Casimir bounds for Cr₁₂ as a tube of 3 stacked squares

All 12 sites are Cr³⁺ (s = 3/2). H = Σ J Sᵢ·Sⱼ over 20 bonds (model values, cm⁻¹):
J = 20 on 1–2, 1–4, 2–3, 3–4, 9–10, 9–12, 10–11, 11–12
J = 6 on 1–5, 2–6, 3–7, 4–8, 5–6, 5–8, 5–9, 6–7, 6–10, 7–8, 7–11, 8–12
Bound E₀, the lowest of its 1.7×10⁷ energies, by splitting H into solvable pieces.

Bounds, including those in the coupled state's steps, are rounded outwards (lower ones down, upper ones up). Gaps, the slack and its shares come from the printed numbers.

If H is a sum of pieces, E₀ is at least the sum of their lowest eigenvalues. S(A) sums the spins on the sites A, so S(A)² = Σ s(s+1) + 2Σ Sᵢ·Sⱼ. Two such spins of sizes a and b, coupled to c (written a ⊗ b → c), have S(A)·S(B) = [c(c+1) − a(a+1) − b(b+1)]/2. Images are under the 16 symmetries generated by (2 4)(6 8)(10 12), (1 2)(3 4)(5 6)(7 8)(9 10)(11 12) and (1 9)(2 10)(3 11)(4 12).

Minimizing each bond, E₀ ≥ −8×20×(3/2)×(3/2 + 1) − 12×6×(3/2)×(3/2 + 1) = −870. That would need S₅·S(1,6,8,9) = −4×3.75 = −15, below its minimum −10.5.

A star is a site with some of its neighbours. A linear program shares the couplings among stars:
  6 S₁·S(2,4,5) ≥ −6×(3/2)×(9/2 + 1) = −49.5 [8 images]
  4 S₁·S(2,4) ≥ −4×(3/2)×(3 + 1) = −24 [8 images]
  3 S₅·S(6,8) ≥ −3×(3/2)×(3 + 1) = −18; likewise S₆·S(5,7), S₇·S(6,8) and S₈·S(5,7)
Pairs in several pieces get their full J: 2×6 + 2×4 = 20 on 1–2; 2×3 = 6 on 5–6 (and pairs equivalent by symmetry). So E₀ ≥ −8×49.5 − 8×24 − 4×18 = −660. Bicliques such as S(1,3)·S(2,4) gain nothing.

Any state's mean energy bounds E₀ from above. A collinear state with 2, 4, 5, 7, 10, 12 down satisfies every bond and gives −8×45 − 12×13.5 = −522. In a coupled state Sᵢ acts as gᵢS(A) (projection theorem), with g = 1 at first. Joining A to B adds the energy K times the product S(A)·S(B), where K = Σ J gᵢgⱼ over the bonds between them:
  Align S(1,3,8) to 9/2: g = 1/3.
  Align S(5,10,12) to 9/2: g = 1/3.
  S(1,3,8) with S₄, 9/2 ⊗ 3/2 → 3: product (12 − 24.75 − 3.75)/2 = −8.25, K = 2×20×(1/3) + 6×(1/3) = 46/3, energy −126.5; g scales by (24.75 − 8.25)/12 = 11/8 and −3/8.
  S(5,10,12) with S₉, 9/2 ⊗ 3/2 → 3: product (12 − 24.75 − 3.75)/2 = −8.25, K = 6×(1/3) + 2×20×(1/3) = 46/3, energy −126.5; g scales by (24.75 − 8.25)/12 = 11/8 and −3/8.
  S(5,9,10,12) with S₇, 3 ⊗ 3/2 → 9/2: product (24.75 − 12 − 3.75)/2 = 4.5, K = 0, energy 0; g scales by (12 + 4.5)/24.75 = 2/3 and 1/3.
  S(1,3,4,8) with S₆, 3 ⊗ 3/2 → 9/2: product (24.75 − 12 − 3.75)/2 = 4.5, K = 0, energy 0; g scales by (12 + 4.5)/24.75 = 2/3 and 1/3.
  S(1,3,4,6,8) with S₂, 9/2 ⊗ 3/2 → 3: product (12 − 24.75 − 3.75)/2 = −8.25, K = 2×20×(11/36) + 6×(1/3) = 128/9, energy −352/3; g scales by (24.75 − 8.25)/12 = 11/8 and −3/8.
  S(1,2,3,4,6,8) with S₁₁, 3 ⊗ 3/2 → 9/2: product (24.75 − 12 − 3.75)/2 = 4.5, K = 0, energy 0; g scales by (12 + 4.5)/24.75 = 2/3 and 1/3.
  S(1,2,3,4,6,8,11) with S(5,7,9,10,12), 9/2 ⊗ 9/2 → 0: product (0 − 24.75 − 24.75)/2 = −24.75, K = 3×6×(121/432)×(11/36) + 2×6×(121/432)×(1/3) + 2×6×(11/36)×(11/36) + 6×(11/36)×(1/3) + 6×(1/3)×(1/3) + 2×20×(11/36)×(1/3) = 7891/864, energy < −226.04.
So E₀ ≤ −2×126.5 − 352/3 − 226.04 < −596.37, with S = 0.

method | certified E₀ | relative gap to −626.68
20 bonds | ≥ −870.00 | 39%
+ 76 stars | ≥ −660.00 | 5.3%
+ 11 bicliques | ≥ −660.00 | 5.3%
+ mixtures of S(A)², S(B)², S(A)·S(B) on pairs, ≤ 6 connected sites, stars or bicliques (<0.1 s) | ≥ −660.00 | 5.3%
SDP, ⟨O†O⟩ ≥ 0 for O linear in the spins (10 moments, <0.1 s) | ≥ −870.01 | 39%
SDP, O quadratic (204 moments, 0.3 s) | ≥ −628.71 | 0.32%
collinear | ≤ −522.00 | 17%
coupled | ≤ −596.37 | 4.8%
matrix-product state (80 multiplets kept, S = 0, 1 s) | ≤ −626.68 | 0

Uncertified ⟨Sᵢ·Sⱼ⟩, averaged over images, in the matrix-product state (coupled state in brackets): −2.85 (−2.64) on 1–2, −2.21 (−2.48) on 1–5, −2.72 (−2.32) on 5–6. The last split's slack, −626.68 + 660 = 33.32, divides among its pieces by how far their means in that state (from unrounded correlations) exceed their minima:
piece | mean | minimum | share with images
6 S₁·S(2,4,5) | −47.41 | −49.5 | 50%
4 S₁·S(2,4) | −22.78 | −24 | 29%
3 S₅·S(6,8) | −16.3 | −18 | 20%
Rounding makes the shares total 99%.